Weighted clusters for the spin-1/2 J–Q model on the triakis triangular lattice, J = (1, 1), Q = 2

Spins 1/2 sit on the infinite triakis triangular lattice (the dual of the tiling 3.12²). Its 2D cell has three sites (A, B1, B2), and A(1,0) is A shifted by (1,0) cells. Each cell's nine bonds form two symmetry classes:
class 1, J₁ = 1: A–A(1,0), A–A(0,1), A–A(1,−1) (making a connected net)
class 2, J₂ = 1: A–B1, A–B1(1,0), A–B1(0,1), A–B2, A–B2(−1,0), A–B2(0,−1) (making a connected net)
H = Σ J Sᵢ·Sⱼ − Q Σ R counts each bond once, with Q = 2 and ħ = 1. Each cell has a term R on the rings A–A(0,1)–A(1,0)–A(1,−1), A–A(0,1)–A(1,1)–A(1,0) and A–A(1,−1)–A(2,−1)–A(1,0). On a ring 1–2–3–4, R = Π₁₂Π₃₄ + Π₁₄Π₂₃, with the singlet projector Πᵢⱼ = 1/4 − Sᵢ·Sⱼ. Bound the ground-state energy per site, e.

Bounds are rounded outwards (lower ones down, upper ones up). Unless stated otherwise, gaps and percentages come from the printed numbers.

Let c₁, c₂ be the means of ⟨S·S⟩ over each class and r that of ⟨R⟩ over the rings. Then e = c₁ + 2c₂ − 2r. One bond has S·S = −3/4, 1/4 at total spin 0, 1, with levels −0.75, 0.25. R lies between 0 and 3/2. Term by term, e ≥ −3 × 0.75 − 3 = −5.2500.

Any state bounds e from above. These repeat a unit along the given cell vectors, perhaps with commuting or disjoint gates on top, so that interval arithmetic can evaluate them on the infinite lattice.
optimized unit | repeated by | e ≤
six unentangled spins | (1,0) (1,−2) | −0.9166
one 16-site and eight 1-site clusters | (3,−2) (1,2) | −1.1522
one 16-site and two 1-site clusters joined by two 4-site gates | (2,−2) (1,2) | −1.2299

For Anderson's cluster bound, spread one cell's total couplings, 3 for c₁, 6 for c₂ and −6 for r, over the matching terms in a cluster, to make an operator W. Averaged over its symmetry copies, ⟨W⟩ = 3e in the ground state, so e ≥ λ/3 for its lowest eigenvalue λ. The weights can be tuned, and other terms added with weights that cancel over equivalent places, since neither changes that average. These are six of 50 clusters tried with tuned weights, each the best trade-off of bound and simplicity in its size range, except V, picked as a weaker contrast:
I, B1 with its three neighbours and three further sites: B1, A, A(−1,0), A(0,−1), A(1,−1), A(−1,1), A(−1,−1)
II, A with eight of its twelve neighbours: A, A(−1,0), B1, B2(−1,0), A(0,−1), A(−1,1), A(1,0), A(0,1), A(1,−1)
III, a class-2 bond with eight of its eleven neighbours and one further site: A, B1, A(−1,0), A(0,−1), A(−1,−1), B2(−1,0), B2(0,−1), A(1,−1), A(−1,1), A(1,0), A(0,1)
IV, a class-2 bond with ten of its eleven neighbours and one further site: A, B1, A(−1,0), A(0,−1), A(−1,−1), B2(−1,0), B2(0,−1), A(1,−1), A(−1,1), A(1,0), A(0,1), B1(1,0), B1(0,1)
V, A with its twelve neighbours: A, A(1,0), A(−1,0), A(0,1), A(0,−1), A(1,−1), A(−1,1), B1, B2, B1(1,0), B1(0,1), B2(−1,0), B2(0,−1)
VI, a class-1 bond with 14 of its 18 neighbours: A, A(1,0), B2, B1(1,0), A(0,1), A(1,−1), A(−1,0), A(2,0), A(0,−1), A(1,1), A(−1,1), A(2,−1), B1(0,1), B2(0,−1), B1(1,1), B2(1,−1)

The table has certified lower bounds on e, with the number of free weights in brackets. The gap is from a row's best bound to the best trial state's energy, relative to 0.9799, that state's depth below the infinite-temperature energy −0.25.
cluster | sites | bonds by class | equal weights | tuned weights | added pair terms | added four-site terms | gap | seconds
I | 7 | 9+3 | −1.8148 | −1.7995 (1) | none free | none free | 58% | <0.1
II | 9 | 12+6 | −1.9409 | −1.6378 (11) | −1.6270 (17) | −1.5553 (119) | 33% | 2
III | 11 | 14+9 | −1.8435 | −1.5551 (14) | −1.5402 (25) | not run | 32% | 0.9
IV | 13 | 14+15 | −1.8212 | −1.5337 (17) | −1.5226 (35) | not run | 30% | 4
V | 13 | 12+18 | −1.8646 | −1.5688 (2) | none free | −1.5263 (10) | 30% | 2
VI | 16 | 19+18 | −1.7137 | −1.4837 (12) | −1.4625 (28) | not run | 24% | 36
On VI, tuned weights close 48% of the gap from −1.7137 and added pair terms 4.4%.

Number the sites of VI from 1 to 16. Each row's terms share its weight evenly.
for | terms | equal weight | mean in a ground state of that W | tuned weight
c₁ | 1–2 | 3/19 | −0.255 | 0.42
c₁ | 1–5, 1–6, 2–5, 2–6 | 12/19 | −0.175 | 1.6
c₁ | 1–7, 2–8 | 6/19 | −0.118 | 1.33
c₁ | 1–9, 1–11, 2–10, 2–12 | 12/19 | −0.133 | 2.2
c₁ | 5–10, 5–11, 6–9, 6–12 | 12/19 | −0.324 | −1.16
c₁ | 7–9, 7–11, 8–10, 8–12 | 12/19 | −0.392 | −1.39
c₂ | 1–3, 1–4, 2–3, 2–4 | 4/3 | −0.024 | 2.81
c₂ | 1–13, 1–14, 2–15, 2–16 | 4/3 | −0.048 | 1.27
c₂ | 3–5, 4–6 | 2/3 | −0.049 | 0.88
c₂ | 5–13, 5–15, 6–14, 6–16 | 4/3 | −0.018 | 0.76
c₂ | 9–14, 10–15, 11–13, 12–16 | 4/3 | −0.095 | 0.28
r | 1–5–2–6 | −6/11 | 0.591 | −0.63
r | 1–5–10–2, 1–6–12–2, 9–1–2–6, 11–1–2–5 | −24/11 | 0.655 | −2.94
r | 5–2–8–10, 6–2–8–12, 7–9–6–1, 7–11–5–1 | −24/11 | 0.726 | −1.57
r | 2–10–8–12, 7–11–1–9 | −12/11 | 0.736 | −0.86
Equal weights let r be 0.591 on 1–5–2–6 but 0.736 on the equivalent 2–10–8–12. Tuning gives these two terms the weights −0.63 and −0.43, and both means become 0.565 in a mixture of the tuned W's lowest states. For total Sᶻ = 0, 1, 2, 3, 4, W's lowest levels are −4.4512, −4.4512, −4.4512, −4.4382, −4.4191, and no other sector goes below the least of them. With these rounded weights, interval Cholesky factorization proves W ≥ −4.4512, so e ≥ −1.4838. The table's −1.4837 comes from a separate certificate, with the weights tuned to seven decimals.

That optimum still tells apart operators that the lattice makes equivalent. Added terms equalize the sets (a), (b) and (c) in turn, each the best of up to four tried, using eight of the 16 further free weights.
set | added terms | mean just before its turn | weight
(a) | S·S on 3–14, 3–16, 4–13, 4–15 | −0.077 | 0.09
(a) | S·S on 13–15, 14–16 | −0.230 | −0.09
(b) | S·S on 1–15, 1–16, 2–13, 2–14 | 0.164 | −0.702
(b) | S·S on 3–6, 4–5 | 0.128 | −0.155
(b) | S·S on 3–10, 3–11, 4–9, 4–12 | 0.193 | 0.674
(b) | S·S on 7–13, 7–14, 8–15, 8–16 | 0.199 | 0.183
(c) | S·S on 3–7, 3–8, 4–7, 4–8 | −0.005 | 0.249
(c) | S·S on 3–9, 3–12, 4–10, 4–11 | −0.053 | −0.035
(c) | S·S on 5–14, 5–16, 6–13, 6–15 | −0.048 | 0.188
(c) | S·S on 9–13, 10–16, 11–14, 12–15 | −0.019 | 0.082
(c) | S·S on 9–16, 10–13, 11–15, 12–14 | −0.105 | −0.484
The 15 earlier weights are now 0.383, 1.654, 1.188, 2.428, −1.273, −1.38, 2.947, 1.358, 1.016, 0.367, 0.312, −0.587, −2.989, −1.74, −0.684. With this rounding, W ≥ −4.4069, so e ≥ −1.4690, a gain of 0.0148. With unrounded weights, the three steps bring 17%, 31% and 52% of the gain. The table's −1.4625 comes from a separate certificate, with all 28 free weights tuned to seven decimals.

The best lower bound is the table's entry for VI with added pair terms, whose certificate isn't printed. So −1.4625 ≤ e ≤ −1.2299, which is 0.3133 to 0.5459 below the unentangled state's −0.9166.
uncertified mean | optimum of cluster VI | best trial state | difference × coefficient in e
c₁ | −0.1792 | −0.1487 | 0.0305
c₂ | −0.0835 | −0.0794 | 0.0082
r | 0.5581 | 0.4612 | 0.1938
The last column adds up to 0.2325, which differs from cluster VI's gap of 0.2326 owing to rounding.

Retuning cluster IV, without added terms, at other values of Q gives these bounds, beside its uncertified means:
Q | e ≥ | c₁ | c₂ | r
0.5 | −0.6970 | −0.14 | −0.17 | 0.45
1 | −0.9541 | −0.17 | −0.11 | 0.55
1.5 | −1.2390 | −0.18 | −0.09 | 0.58
2.5 | −1.8332 | −0.19 | −0.07 | 0.60
3 | −2.1355 | −0.19 | −0.06 | 0.61
4 | −2.7449 | −0.19 | −0.06 | 0.61
Used as a trial state at another Q, the original ground state has energy e + (−r)(Q − 2), which can't be below that row's bound. Since e ≤ −1.2299, Q = 4 gives r ≤ (−2.7449 + 1.2299)/(−2) ≤ 0.758 and Q = 0.5 gives r ≥ (−0.6970 + 1.2299)/1.5 ≥ 0.355.